Casimir bounds for Cu₅Mn₅ as a 10-site fragment of the face-centred cubic lattice

Sites 1, 2, 3, 5, 10 are Cu²⁺ (s = 1/2); sites 4, 6, 7, 8, 9 are Mn²⁺ (s = 5/2). H = Σ J Sᵢ·Sⱼ over 22 bonds (model values, cm⁻¹):
J = 20 on 1–4, 2–4, 3–4, 3–6, 3–7, 4–5, 5–8, 5–9, 6–10, 7–10, 8–10, 9–10
J = 10 on 1–3, 2–5
J = 3 on 4–6, 4–7, 4–8, 4–9, 6–7, 6–8, 7–9, 8–9
Bound E₀, the lowest of its 248,832 energies, by splitting H into solvable pieces.

Bounds are rounded outwards (lower ones down, upper ones up). Gaps, the slack and its shares come from the printed numbers.

If H is a sum of pieces, E₀ is at least the sum of their lowest eigenvalues. S(A) sums the spins on the sites A, so S(A)² = Σ s(s+1) + 2Σ Sᵢ·Sⱼ. Two such spins of sizes a and b, coupled to c (written a ⊗ b → c), have S(A)·S(B) = [c(c+1) − a(a+1) − b(b+1)]/2. Images are under the 4 symmetries generated by (6 7)(8 9) and (1 2)(3 5)(6 8)(7 9).

Minimizing each bond, E₀ ≥ −2×10×(1/2)×(1/2 + 1) − 12×20×(1/2)×(5/2 + 1) − 8×3×(5/2)×(5/2 + 1) = −645. That would need S₄·S(1,2,3,5…9) = −4×1.75 − 4×8.75 = −42, below its minimum −32.5.

A star is a site with some of its neighbours. A linear program shares the couplings among stars:
  1.5 S₄·S(1,2,3,5…9) ≥ −1.5×(5/2)×(12 + 1) = −48.75
  1.5 S₆·S(3,4,7,8,10) ≥ −1.5×(5/2)×(17/2 + 1) = −35.625; likewise S₇·S(3,4,6,9,10), S₈·S(4,5,6,9,10) and S₉·S(4,5,7,8,10)
  10 S₃·S(1,4,6,7) ≥ −10×(1/2)×(8 + 1) = −45; likewise S₅·S(2,4,8,9)
  18.5 S₁₀·S(6,7,8,9) ≥ −18.5×(1/2)×(10 + 1) = −101.75
  8.5 S₃·S(4,6,7) ≥ −8.5×(1/2)×(15/2 + 1) = −36.125; likewise S₅·S(4,8,9)
  18.5 S₄·S(1,2) ≥ −18.5×1×(5/2 + 1) = −64.75
Pairs in several pieces get their full J: 18.5 + 1.5 = 20 on 1–4, 6–10; 10 + 8.5 + 1.5 = 20 on 3–4, 3–6; 2×1.5 = 3 on 4–6, 6–7, 6–8 (and pairs equivalent by symmetry). So E₀ ≥ −48.75 − 4×35.625 − 2×45 − 101.75 − 2×36.125 − 64.75 = −520. No weights do better: ⟨Sᵢ·Sⱼ⟩ = −0.25 on 1–3, 2–5; −1.75 on 1–4, 2–4; −1.25 on 3–4, 4–5; −1.5 on 3–6, 3–7, 5–8, 5–9; −6.625 on 4–6, 4–7, 4–8, 4–9; −8 on 6–7, 8–9; −6.25 on 6–8, 7–9; −1.375 on 6–10, 7–10, 8–10, 9–10 obeys all such inequalities at this energy. But it makes S(3,4,6,7)² = 27 + 2×(−1.25 − 2×1.5 − 2×6.625 − 8) = −24, below its minimum 0.

Adding triangles and tetrahedra:
  10 S₃·S(1,4,6,7) ≥ −10×(1/2)×(8 + 1) = −45; likewise S₅·S(2,4,8,9)
  17 S₁₀·S(6,7,8,9) ≥ −17×(1/2)×(10 + 1) = −93.5
  7 S₃·S(4,6,7) ≥ −7×(1/2)×(15/2 + 1) = −29.75; likewise S₅·S(4,8,9)
  1.5 S(3,4,6,7)² ≥ 0; likewise S(4,5,8,9)²
  20 S₄·S(1,2) ≥ −20×1×(5/2 + 1) = −70
  1.5 S(6,8,10)² ≥ 1.5×(1/2)×(3/2) = 1.125; likewise S(7,9,10)²
Pairs in several pieces get their full J: 10 + 7 + 3 = 20 on 3–4, 3–6; 17 + 3 = 20 on 6–10 (and pairs equivalent by symmetry). Subtract the squares' s(s+1) terms, 6×0.75 + 15×8.75 = 135.75. So E₀ ≥ −2×45 − 93.5 − 2×29.75 − 70 + 2×1.125 − 135.75 = −446.5. Bicliques such as S(4,10)·S(6,7,8,9) gain nothing.

S(A)², S(B)² and S(A)·S(B) commute, so mixed pieces are solvable too, bonded or not:
  20 S₁₀·S(6,7,8,9) + (9/11) S(6,7,8,9)² is least at 1/2 ⊗ 6 → 11/2: 20×(−7/2) + (9/11)×42 = −392/11
  20 S₃·S(4,6,7) + (3/2) S(4,6,7)² is least at 1/2 ⊗ 5/2 → 2: 20×(−7/4) + (3/2)×(35/4) = −175/8 [2 images]
  −(18/11) S(6,8)·S(7,9) + (15/22) S(6,8)² + (15/22) S(7,9)² is least at 5 ⊗ 5 → 10: −(18/11)×25 + (15/22)×30 + (15/22)×30 = 0
  10 S₁·S(3,4) ≥ −10×(1/2)×(3 + 1) = −20; likewise S₂·S(4,5)
  10 S₁·S₄ ≥ −10×(1/2)×(5/2 + 1) = −35/2; likewise S₂·S₄
Pairs in several pieces get their full J: 2×10 = 20 on 1–4; 3 + 18/11 − 18/11 = 3 on 6–7; 18/11 + 15/11 = 3 on 6–8; 18/11 − 18/11 = 0 on 6–9 (and pairs equivalent by symmetry). Subtract the squares' s(s+1) terms, 15×(35/4) = 525/4. So E₀ ≥ −392/11 − 2×175/8 − 2×20 − 2×35/2 − 525/4 = −3142/11.

Any state's mean energy bounds E₀ from above. A collinear state with 3, 4, 5, 10 down frustrates 3–4, 4–5, 6–7, 6–8, 7–9, 8–9 and gives −10×25 − 4×18.75 − 2×2.5 + 4×18.75 + 2×25 = −205. In a coupled state Sᵢ acts as gᵢS(A) (projection theorem), with g = 1 at first. Joining A to B adds the energy K times the product S(A)·S(B), where K = Σ J gᵢgⱼ over the bonds between them:
  Align S(1,2) to 1: g = 1/2.
  Align S(6,7) to 5: g = 1/2, inner bonds 3×6.25 = 18.75.
  Align S(8,9) to 5: g = 1/2, inner bonds 3×6.25 = 18.75.
  S(1,2) with S₄, 1 ⊗ 5/2 → 3/2: product (3.75 − 2 − 8.75)/2 = −3.5, K = 2×20×(1/2) = 20, energy −70; g scales by (2 − 3.5)/3.75 = −2/5 and 7/5.
  S₅ with S(8,9), 1/2 ⊗ 5 → 9/2: product (24.75 − 0.75 − 30)/2 = −3, K = 2×20×(1/2) = 20, energy −60; g scales by (0.75 − 3)/24.75 = −1/11 and 12/11.
  S(1,2,4) with S₁₀, 3/2 ⊗ 1/2 → 2: product (6 − 3.75 − 0.75)/2 = 0.75, K = 0, energy 0; g scales by (3.75 + 0.75)/6 = 3/4 and 1/4.
  S₃ with S(6,7), 1/2 ⊗ 5 → 9/2: product (24.75 − 0.75 − 30)/2 = −3, K = 2×20×(1/2) = 20, energy −60; g scales by (0.75 − 3)/24.75 = −1/11 and 12/11.
  S(3,6,7) with S(5,8,9), 9/2 ⊗ 9/2 → 7: product (56 − 24.75 − 24.75)/2 = 3.25, K = 2×3×(6/11)×(6/11) = 216/121, energy 702/121; g scales by 1/2 and 1/2.
  S(1,2,4,10) with S(3,5…9), 2 ⊗ 7 → 5: product (30 − 6 − 56)/2 = −16, K = 2×10×(−3/20)×(−1/22) + 2×20×(−1/22)×(21/20) + 4×3×(3/11)×(21/20) + 4×20×(1/4)×(3/11) = 783/110, energy −6264/55.
So E₀ ≤ 2×18.75 − 70 − 2×60 + 702/121 − 6264/55 < −260.58, with S = 5.

method | certified E₀ | relative gap to −269.41
22 bonds | ≥ −645.00 | 139%
+ 386 stars | ≥ −520.00 | 93%
+ 18 triangles and tetrahedra | ≥ −446.50 | 66%
+ 54 bicliques | ≥ −446.50 | 66%
8 pieces as above | ≥ −285.64 | 6.0%
best mixed pieces found (0.6 s) | ≥ −281.27 | 4.4%
SDP, ⟨O†O⟩ ≥ 0 for O linear in the spins (18 moments, <0.1 s) | ≥ −434.29 | 61%
SDP, O quadratic (260 moments, 0.1 s) | ≥ −276.87 | 2.8%
collinear | ≤ −205.00 | 24%
coupled | ≤ −260.58 | 3.3%
matrix-product state (80 multiplets kept, S = 4, 1 s) | ≤ −269.41 | 0

Uncertified ⟨Sᵢ·Sⱼ⟩, averaged over images, in the matrix-product state (coupled state in brackets): −0.04 (−0.11) on 1–3, −1.72 (−1.75) on 1–4, 0.27 (0.76) on 3–4, −1.11 (−1.50) on 3–6, −3.79 (−4.58) on 4–6, 1.26 (6.25) on 6–7, −1.64 (0.97) on 6–8, −0.92 (−1.09) on 6–10. The last split's slack, −269.41 + 285.64 = 16.23, divides among its pieces by how far their means in that state (from unrounded correlations) exceed their minima:
piece | mean | minimum | share with images
20 S₃·S(4,6,7) + 1.5 S(4,6,7)² | −18.66 | −21.875 | 40%
10 S₁·S(3,4) | −17.63 | −20 | 29%
−(18/11) S(6,8)·S(7,9) + (15/22) S(6,8)² + (15/22) S(7,9)² | 3.7 | 0 | 23%
20 S₁₀·S(6,7,8,9) + (9/11) S(6,7,8,9)² | −34.81 | −392/11 | 5%
10 S₁·S₄ | −17.24 | −17.5 | 3%